Consistent marginals for the XZ chain in a field

Each site n ∈ ℤ has a spin ½, with Pauli matrices Xₙ, Yₙ, Zₙ, and

H = Σₙ [−XₙXₙ₊₁ − 0.5 ZₙZₙ₊₁ − 1.5 Zₙ].

Bound the ground-state energy per site, e, by requiring a cluster's density matrix to look translation invariant.

Gaps and percentages come from the printed, rounded numbers.

On sites 1, 2, 3, sharing each term equally among its copies gives

K = −(1/2) (X₁X₂ + X₂X₃ + Z₁ + Z₂ + Z₃) − (1/4) (Z₁Z₂ + Z₂Z₃),

whose translates add up to H. The sectors of K begin at −2.19682 for even parity of the number of steps down from all spins up and −1.162 for odd. The lowest is a root of 2λ³ + λ² − 7λ + 1. So e ≥ −2.1969 (bounds are verified and rounded outwards). Averaged over translations, the true state has the same reduced density matrix (marginal) on sites 1, 2 and on 2, 3, and minimizing ⟨K⟩ under that condition raises the bound to −2.15471. To see what matters, each row below requires one more operator to have the same mean on all its copies in the cluster. Each was picked for its gain and simplicity, from up to 13 tried at that step.

operator | copies' means in the previous optimal density matrix | e ≥ | part of the full gain so far
Zₙ | 0.921, 0.857, 0.921 | −2.15471 | 100%

The multipliers of these conditions add terms that cancel between translates. Rounded, they give the certificate

K′ = −0.5 X₁X₂ − 0.5 X₂X₃ − 0.25 Z₁Z₂ − 0.25 Z₂Z₃ − 1.5 Z₂.

On ↑↑↑, ↑↓↓, ↓↑↓, ↓↓↑ the matrix is [[−2, −0.5, 0, −0.5], [−0.5, 1.5, −0.5, 0], [0, −0.5, −1, −0.5], [−0.5, 0, −0.5, 1.5]]. The sectors of K′ begin at −2.1552 for even parity and −1.809 for odd. The lowest is a root of 2λ³ + 3λ² − 7λ − 9. So e ≥ −2.1552. The last row's −2.15471 uses the multipliers before rounding, in a separate certificate.

On sites 1…4, equal shares give −2.1719, and equal marginals on 1, 2, 3 and on 2, 3, 4 give −2.1341.

operator | copies' means in the previous optimal density matrix | e ≥ | part of the full gain so far
Zₙ | 0.934, 0.890, 0.890, 0.934 | −2.1519 | 53%
XₙXₙ₊₁ | 0.37, 0.20, 0.37 | −2.1341 | 100%

Rounded, the multipliers of these conditions give

K″ = −0.2 X₁X₂ − 0.6 X₂X₃ − 0.2 X₃X₄ − 0.2 Z₁Z₂ − 0.1 Z₂Z₃ − 0.2 Z₃Z₄ + 0.1 Z₁ − 0.85 Z₂ − 0.85 Z₃ + 0.1 Z₄.

The sectors of K″ begin at −2.13614 for even parity and −1.977 for odd. So e ≥ −2.1362. The last row's −2.1341 uses the multipliers before rounding, in a separate certificate.

Matrix-product states of bond dimension χ give e ≤ −2.12590 (χ = 2) and −2.12601 (χ = 4 to 32). The best product state found has −2.00000, so the correlation energy is about 0.12601. The table's three lower bounds impose no condition, equal means for the terms of H, and equal marginals. The gap from the third to −2.12601 is given relative to the correlation energy.

cluster | states | no condition | terms of H | marginals | gap | time
1, 2 | 4 | −2.303 | −2.303 | −2.303 | 140% | 0.4 s
1, 2, 3 | 8 | −2.1969 | −2.15471 | −2.15471 | 23% | 0.03 s
1…4 | 16 | −2.1719 | −2.1341 | −2.1341 | 6.4% | 0.03 s
1…5 | 32 | −2.160 | −2.1286 | −2.1285 | 2.0% | 0.04 s
1…6 | 64 | −2.153 | −2.12693 | −2.12685 | 0.67% | 0.06 s
1…7 | 128 | −2.149 | −2.12638 | −2.12631 | 0.24% | 0.5 s

Hence −2.12631 ≤ e ≤ −2.12601. The lower bound comes from the marginals on sites 1…7, by a separate certificate that is not printed. On sites 1…7, operators outside H close 19% of the gap left at −2.12638.

uncertified mean | optimum on 3 spins | on 7 | trial state
XₙXₙ₊₁ | 0.333 | 0.256 | 0.254
ZₙZₙ₊₁ | 0.911 | 0.934 | 0.935
Zₙ | 0.911 | 0.935 | 0.936

The optimum has entropy under 0.01 bits on sites 1, 2, 3 but 0.26 on 1, 2, a drop that no translation-invariant state can have. On 1…7 the drop is 0.21 bits.

With coefficient g on O = Zₙ, equal marginals within sites 1…6 and freshly optimized trial states with χ ≤ 16 give:

g | e ≥ | e ≤ | product state | gap | ⟨O⟩ at the optimum | in the trial state
−0.375 | −1.193 | −1.172 | −1.070 | 21% | 0.569 | 0.619
−0.75 | −1.4597 | −1.4534 | −1.2812 | 3.7% | 0.812 | 0.832
−1.5 | −2.12685 | −2.12601 | −2.00000 | 0.67% | 0.934 | 0.936
−2.25 | −2.84156 | −2.84136 | −2.75000 | 0.22% | 0.966 | 0.967
−3 | −3.571734 | −3.571671 | −3.500000 | 0.088% | 0.979 | 0.979